Torsional levels of 1-chloro-1,1,2-trifluoroethane

Let φ be the Cl–C–C–F dihedral angle of 1-chloro-1,1,2-trifluoroethane (SMILES FCC(F)(F)Cl). In cm⁻¹, on 2π-periodic functions,

H = −(d/dφ)F(d/dφ) + V, F = 0.991 + 0.041 cos φ + 0.072 cos 2φ,
V = 962 + 2 cos φ − 98 cos 2φ + 862 cos 3φ.

V was fitted to MP2/def2-TZVP energies along a relaxed scan (rms error 5 cm⁻¹), and F to the inverse reduced moment of inertia; the rounded numbers define H. Let E₀ < E₁ < … be the levels whose states are even in φ. Bound the ground level E₀ and the spacings above it, and find what they prove about the shape of 1-chloro-1,1,2-trifluoroethane. All claims are about this model, not about experiment.

Bounds, including derived ones, the tabulated min U and any figure marked "at least", are rounded outwards (lower ones down, upper ones up). Percentages come from the printed numbers.

Between 0° and 180°, V peaks at 0° (1728.0) and 119° (1873.8). The well at 59° has V = 148.134 and V″ = 7559.01, so its harmonic quantum is √(2·0.979089·7559.01) = 121.663 and its harmonic ground level 208.966. The well at 180° has V = 0.000 and V″ = 8152.00, so its harmonic quantum is √(2·1.02200·8152.00) = 129.084 and its harmonic ground level 64.542.

For any S(φ), Barta's inequality with exp S gives E₀ ≥ min U, where U = V − (FS′)′ − FS′². A cosine series S makes U a polynomial in cos φ, whose minimum is checked by Sturm's theorem.

S = −13 cos φ gives U ≈ 881.3 − 12.1 cos φ − 20.9 cos 2φ + 862.3 cos 3φ + 3.0 cos 4φ, with the minima 21.6 at 60° and 13.3 at 180°.

S = −26.27 cos φ + 9.04 cos 2φ gives a U with the minima 63.785 at 63° and 63.738 at 175°.

S = −27.989957 cos φ + 11.1481746 cos 2φ + 1.11902 cos 3φ gives a U with the minima 64.227498 at 67°, 63.886732 at 171° and 63.886728 at 180°.

cosines in S | best min U found | distance to the upper bound 63.887015, relative to the zero-point energy 63.9 | time
1 | 13.2 | 79% | 70 ms
2 | 63.73 | 0.25% | 100 ms
3 | 63.88672 | 0.00046% | 200 ms

Excited levels need another argument. Keep cos mφ for m ≤ M. Within the omitted waves H ≥ 0.916m², and only the first 3 of them couple back, so a finite matrix bounds every level from below. That floor passes E₁ only from m ≈ √(208.4/0.916) = 15.1. The upper ends are Ritz values, and the results after this table use M = 48. Rows that would repeat the one above are left out.

M | E₀ | E₁ | time
8 | [−166, 114] | [−108, 264] | 8 ms
16 | [17, 66] | [81, 210] | 10 ms
24 | [63.852, 63.902] | [208.382, 208.450] | 20 ms
32 | [63.886997, 63.887031] | [208.437673, 208.437721] | 30 ms
40 | [63.887014, 63.887015] | [208.437701, 208.437702] | 40 ms

In this table Barta's bound with 3 cosines is passed at M = 32. The lowest harmonic level, 64.542, is too high by at least 0.65.

With E₁ in [208.437701, 208.437702], the spacing E₁ − E₀ is 144.55 to 144.56. The same truncation works in the other sector, where the bounds are subtracted before rounding. Among sin mφ, the lowest level is 126.68 to 126.69 above E₀. E₀ is about 1664.1 below the lowest peak, at 0°.

Which levels belong to the well at 59°? A Ritz vector's residual, over the certified distance to the neighbouring levels, bounds the error in any probability (Davis–Kahan), here by 3×10⁻⁷. The weights from 0° to 119°, with its symmetric images, are:

level | energy | weight
E₀ | [63.887014, 63.887015] | ≤ 0.001
E₁ | [208.437701, 208.437702] | ≥ 0.999

So E₁ is the first of these levels to lie mostly in that range, and it is below the well's rim, 1873.8. That conformer of 1-chloro-1,1,2-trifluoroethane is 144.55 to 144.56 cm⁻¹ above the ground level. Against the well at 180°, the minima alone would say 148.13, and the harmonic levels 144.42.

Gaps and ratios use the printed bounds unless stated. Intermediate decimals and uncertified values are each rounded from full precision, but the harmonic levels and the differences between wells use the printed ones.